The order of the low levels of He₄⁶⁺ (pair of crossed bonds R apart, R = 1.25 bohr)

Two electrons move in the continuum around fixed nuclei: the bonds He(1)–He(2) and He(3)–He(4) have length R and are perpendicular to each other and to the line between their midpoints, which are R apart, where R = 1.25. In atomic units Ĥ = h₁ + h₂ + 1/r₁₂, with h = −∇²/2 − 2/r_He(1) − 2/r_He(2) − 2/r_He(3) − 2/r_He(4). Energies omit the nuclear repulsion, 2·4/1.25 + 4·4/1.531 ≈ 16.851. The point group is D2d, with He(1) at (0.44, −0.44, −0.63), He(2) at (−0.44, 0.44, −0.63), He(3) at (0.44, 0.44, 0.63) and He(4) at (−0.44, −0.44, 0.63). Levels are numbered 1¹A₁, 2¹A₁, … in each sector. How much of their order can be proved?

Bounds are rounded outwards (lower ones down, upper ones up). Gaps come from the printed numbers.

The states of h below −1.5 are counted by the eigenvalues above 1 of its Birman–Schwinger kernel. Expanding that in 2024 Sturmians, with a bound on the rest, shows that eigenvalue number 30 is at most 0.974, so there are only 29: 6×a₁ + 6×b₂ + 7×e + 2×b₁ + a₂. Gaussian orbitals |i⟩ approximate those, and 3×a₁ + e + 2×b₂ + b₁ more allow for correlation. Bounds on their residuals prove h ≥ Σ eᵢ|i⟩⟨i| − 1.5(1 − P), where P projects on all 37. These are the main ones used below, with their radius about the centre of charge and their e:

orbital | √⟨r²⟩ | e
1a₁ | 0.905 | −7.208
1b₂ | 1.09 | −5.906
1e | 1.14 | −5.353
2a₁ | 1.72 | −3.500
2e | 1.5 | −3.493
3a₁ | 1.7 | −3.222
2b₂ | 1.7 | −3.152
1b₁ | 1.7 | −2.981

Without repulsion a configuration has its bare energy, the sum of its e. A state with an electron outside P is only known to lie above −7.208 − 1.5 = −8.708, a ceiling on every bound from these orbitals. Bazley's projection restores part of the repulsion: by Cauchy–Schwarz, 1/r₁₂ is at least the operator that is (Q r₁₂ Q)⁻¹ on a set Q of configurations and 0 elsewhere, so that replacement lowers every level. Here Q holds all 1369 products, and the true Ĥ in the same space gives upper bounds (50 s). Each gap is relative to the level's distance below the one-electron ion at −7.207.

level | leading configuration (uncertified) | its bare energy | lower | upper | gap
1¹A₁ | (1a₁)² 98% | −7.208 − 7.208 = −14.416 | −13.446 | −13.405 | 0.66%
1³B₂ | 1a₁ 1b₂ over 99% | −7.208 − 5.906 = −13.114 | −12.421 | −12.409 | 0.23%
1¹B₂ | 1a₁ 1b₂ 97% | −7.208 − 5.906 = −13.114 | −12.042 | −11.969 | 1.5%
1³E | 1a₁ 1e over 99% | −7.208 − 5.353 = −12.561 | −11.853 | −11.831 | 0.48%
1¹E | 1a₁ 1e 93% | −7.208 − 5.353 = −12.561 | −11.627 | −11.558 | 1.6%
2¹A₁ | (1b₂)² 93% | −5.906 − 5.906 = −11.812 | −10.977 | −10.933 | 1.2%
2³E | 1b₂ 1e 99% | −5.906 − 5.353 = −11.259 | −10.569 | −10.547 | 0.66%
2¹E | 1b₂ 1e 72% | −5.906 − 5.353 = −11.259 | −10.392 | −10.326 | 2.1%
1³A₁ | 1a₁ 2a₁ 96% | −7.208 − 3.500 = −10.708 | −10.110 | −10.095 | 0.52%
1¹B₁ | (1e)² 95% | −5.353 − 5.353 = −10.706 | −10.063 | −10.038 | 0.88%
1³A₂ | (1e)² over 99% | −5.353 − 5.353 = −10.706 | −10.063 | −10.038 | 0.88%
3³E | 1a₁ 2e 98% | −7.208 − 3.493 = −10.701 | −10.055 | −10.028 | 0.96%
3¹A₁ | 1a₁ 2a₁ 90% | −7.208 − 3.500 = −10.708 | −10.014 | −9.965 | 1.8%
3¹E | 1a₁ 2e 75% | −7.208 − 3.493 = −10.701 | −9.936 | −9.846 | 3.4%
2¹B₂ | (1e)² 51% | −5.353 − 5.353 = −10.706 | −9.906 | −9.868 | 1.4%
2³A₁ | 1a₁ 3a₁ 97% | −7.208 − 3.222 = −10.430 | −9.829 | −9.805 | 0.92%
4¹A₁ | 1a₁ 3a₁ 75% | −7.208 − 3.222 = −10.430 | −9.817 | −9.751 | 2.6%
2³B₂ | 1a₁ 2b₂ 97% | −7.208 − 3.152 = −10.360 | −9.758 | −9.736 | 0.87%
5¹A₁ | (1e)² 78% | −5.353 − 5.353 = −10.706 | −9.734 | −9.653 | 3.3%
3¹B₂ | 1a₁ 2b₂ 51% | −7.208 − 3.152 = −10.360 | −9.631 | −9.539 | 3.9%
1³B₁ | 1a₁ 1b₁ 98% | −7.208 − 2.981 = −10.189 | −9.610 | −9.587 | 0.97%
2¹B₁ | 1a₁ 1b₁ 92% | −7.208 − 2.981 = −10.189 | −9.574 | −9.536 | 1.6%

The same calculation puts every other level at −9.447 or above, so exactly 10·1 + 3·2 + 6·3 + 3·6 = 52 states lie lower, counting each level's spin and spatial degeneracy. The proved order is 1¹A₁ < 1³B₂ < 1¹B₂ < 1³E < 1¹E < 2¹A₁ < 2³E < 2¹E < 1³A₁ < {1¹B₁, 1³A₂, 3³E} < 3¹A₁ < {3¹E, 2¹B₂} < {2³A₁, 4¹A₁, 2³B₂} < 5¹A₁ < {3¹B₂, 1³B₁, 2¹B₁}, with chains of overlapping enclosures in braces. Within braces, 2³A₁ lies below 2³B₂; 1³B₁ lies below 2¹B₁. Repulsion puts 2³B₂ below 5¹A₁, although 1a₁ 2b₂ starts 0.346 above (1e)².

Separate Temple–Lehmann bounds with correlated Gaussians narrow 1¹A₁ to [−13.4094209, −13.4093956], 1³B₂ to [−12.4104233, −12.4103978], 1¹B₂ to [−11.9778516, −11.9777597], 2¹B₂ to [−9.885, −9.872] and 3¹B₂ to [−9.578, −9.555]. That sharpens the order to 1¹A₁ < 1³B₂ < 1¹B₂ < 1³E < 1¹E < 2¹A₁ < 2³E < 2¹E < 1³A₁ < {1¹B₁, 1³A₂, 3³E} < 3¹A₁ < {3¹E, 2¹B₂} < {2³A₁, 4¹A₁, 2³B₂} < 5¹A₁ < 1³B₁ < {3¹B₂, 2¹B₁}. Within braces, 2³A₁ lies below 2³B₂.

Where one configuration makes up at least half of both a triplet and a singlet of the same symmetry, the best of these enclosures test Hund's rule. The means are those of the pure configuration in each spin:

configuration | levels | ⟨r₁₂⟩ | ⟨1/r₁₂⟩ | singlet − triplet | lower level
1a₁ 1b₂ | 1³B₂, 1¹B₂ | 1.56, 1.06 | 0.715, 1.24 | [0.4325462, 0.4326636] | triplet
1a₁ 1e | 1³E, 1¹E | 1.52, 1.18 | 0.743, 1.13 | [0.204, 0.295] | triplet
1b₂ 1e | 2³E, 2¹E | 1.56, 1.37 | 0.722, 1.03 | [0.155, 0.243] | triplet
1a₁ 2a₁ | 1³A₁, 3¹A₁ | 1.82, 1.75 | 0.644, 0.817 | [0.081, 0.145] | triplet
1a₁ 2e | 3³E, 3¹E | 1.67, 1.62 | 0.693, 0.803 | [0.092, 0.209] | triplet
1a₁ 3a₁ | 2³A₁, 4¹A₁ | 1.81, 1.78 | 0.641, 0.720 | [−0.012, 0.078] | undecided
1a₁ 2b₂ | 2³B₂, 3¹B₂ | 1.79, 1.76 | 0.649, 0.718 | [0.158, 0.203] | triplet
1a₁ 1b₁ | 1³B₁, 2¹B₁ | 1.85, 1.83 | 0.625, 0.676 | [0.013, 0.074] | triplet